Bottom of the lowest band, from local energies, in a rectangular lattice with plane group pg

A particle in the infinite continuum has H = −∇² + V, where

V = −1.5 C₁ + 1.5 C₂ + 1.5 C₃
C₁ = cos x
C₂ = sin x cos y
C₃ = cos x sin 2y

The coordinates are the phases bᵢ·r of the cell's reciprocal basis, so ∇² = ∂x² + 0.75∂y², with energies in units of ħ²b₁²/2m. Reciprocal vectors G = (h, j) have integer entries, and |G|² = h² + 0.75j². Bound the least energy E₀, which is measured from V's mean.

Bounds are rounded outwards (lower ones down, upper ones up). Percentages come from the printed numbers.

Term by term V ≥ −(1.5×1 + 1.5×1 + 1.5×1) = −4.5, and subdividing the cell proves V ≥ v = −3.2. To improve on E₀ ≥ −3.2, write H = (∇ + ∇S)†·(∇ + ∇S) + ε, with S real and periodic. Here ε = V + ∇²S − |∇S|² is the local energy of exp(−S). The first term is nonnegative and annihilates exp(−S), so min ε ≤ E₀ ≤ max ε (Barta).

Build S from C₁, C₂ and C₃. Each symmetrized wave C below has −∇²C = tC, so its coefficient in ∇Cᵢ·∇Cⱼ is that in CᵢCⱼ times (tᵢ + tⱼ − t)/2.

wave | t | size at most
C₁ | 1 | 1
C₂ | 1.75 | 1
C₃ | 4 | 1
C₄ = cos 2y | 3 | 1
C₅ = sin 2y | 3 | 1
C₆ = cos 2x | 4 | 1
C₇ = sin 2x sin y | 4.75 | 1
C₈ = sin 2x cos y | 4.75 | 1
C₉ = cos 2x cos 2y | 7 | 1
C₁₀ = cos 2x sin 2y | 7 | 1
C₁₁ = sin 2x sin 3y | 10.75 | 1
C₁₂ = cos 4y | 12 | 1
C₁₃ = cos 2x cos 4y | 16 | 1

C₁² = 1/2 + (1/2) C₆, so |∇C₁|² = 1/2 − (1/2) C₆
C₁C₂ = (1/2) C₈, so ∇C₁·∇C₂ = −(1/2) C₈
C₁C₃ = (1/2) C₅ + (1/2) C₁₀, so ∇C₁·∇C₃ = (1/2) C₅ − (1/2) C₁₀
C₂² = 1/4 + (1/4) C₄ − (1/4) C₆ − (1/4) C₉, so |∇C₂|² = 7/16 + (1/16) C₄ + (1/16) C₆ + (7/16) C₉
C₂C₃ = (1/4) C₇ + (1/4) C₁₁, so ∇C₂·∇C₃ = (1/8) C₇ − (5/8) C₁₁
C₃² = 1/4 + (1/4) C₆ − (1/4) C₁₂ − (1/4) C₁₃, so |∇C₃|² = 1 + (1/2) C₆ + (1/2) C₁₂ + C₁₃

For S = s₁C₁ + s₂C₂ + s₃C₃, ε has mean −0.5 s₁² − 0.4375 s₂² − s₃², and its terms include C₁ times −1.5 − s₁, C₂ times 1.5 − 1.75 s₂ and C₃ times 1.5 − 4 s₃.

The coefficients −1.5, 6/7 and 0.375 would make ∇²S cancel V. Tuned for a term-by-term estimate, S = 0.6 C₂ + 0.37 C₃ gives
ε = −0.2944 − 1.5 C₁ + 0.45 C₂ + 0.02 C₃ − 0.0225 C₄ − 0.09095 C₆ − 0.0555 C₇ − 0.1575 C₉ + 0.2775 C₁₁ − 0.06845 C₁₂ − 0.1369 C₁₃.
The waves add up to at most 2.780 in size, so E₀ ≥ −3.08.

Tuned for the true minimum, S = −0.58 C₁ + 0.46 C₂ + 0.31 C₃ gives
ε = −0.356875 − 0.92 C₁ + 0.695 C₂ + 0.26 C₃ − 0.013225 C₄ + 0.1798 C₅ + 0.106925 C₆ − 0.03565 C₇ − 0.2668 C₈ − 0.092575 C₉ − 0.1798 C₁₀ + 0.17825 C₁₁ − 0.04805 C₁₂ − 0.0961 C₁₃.
At (0, 0), ε ≈ −1.42, and subdivision proves −1.47 ≤ ε ≤ 1.3 everywhere.

Since min ε is concave in S, it can be maximized numerically, and then proved by subdivision. The listed waves join S in order of their terms' sizes in the last ε above. The shortfall is measured from the upper end of −1.0726 ≤ E₀ ≤ −1.0725, which Ritz's method and a Schur complement give in 428 fully symmetric functions (the ground state is positive, so it has that symmetry).

waves in S | rounded coefficients of C₁, C₂, C₃ | E₀ ≥ | relative shortfall | time
C₁, C₂ and C₃ | −0.59, 0.46, 0.31 | −1.467 | 37% | 24 ms
+ C₅, C₈ | −0.66, 0.37, 0.23 | −1.406 | 31% | 28 ms
+ C₆, C₁₀, C₁₁ | −0.79, 0.50, 0.34 | −1.313 | 22% | 58 ms
+ C₄, C₇, C₉, C₁₂, C₁₃ | −0.86, 0.58, 0.29 | −1.175 | 9.6% | 81 ms
+ 13 more from the previous row's ε | −1.0, 0.63, 0.27 | −1.128 | 5.2% | 0.2 s

Add one wave to C₁, C₂ and C₃ and optimize again, for six of the ten others. C₅ with a rounded coefficient of 0.10 gives E₀ ≥ −1.420 (removing 12% of the shortfall), C₈ with −0.019 gives −1.453 (3.5%), C₁₀ with −0.041 gives −1.403 (16%) and C₁₃ with −0.0050 gives −1.431 (9.1%). C₆ and C₁₁ each remove little or nothing.

Second-order perturbation theory gives −1.5²×(1/2)/1 − 1.5²×(1/4)/1.75 − 1.5²×(1/4)/4 ≈ −1.587, which is provably too low, by about 48% of |E₀|.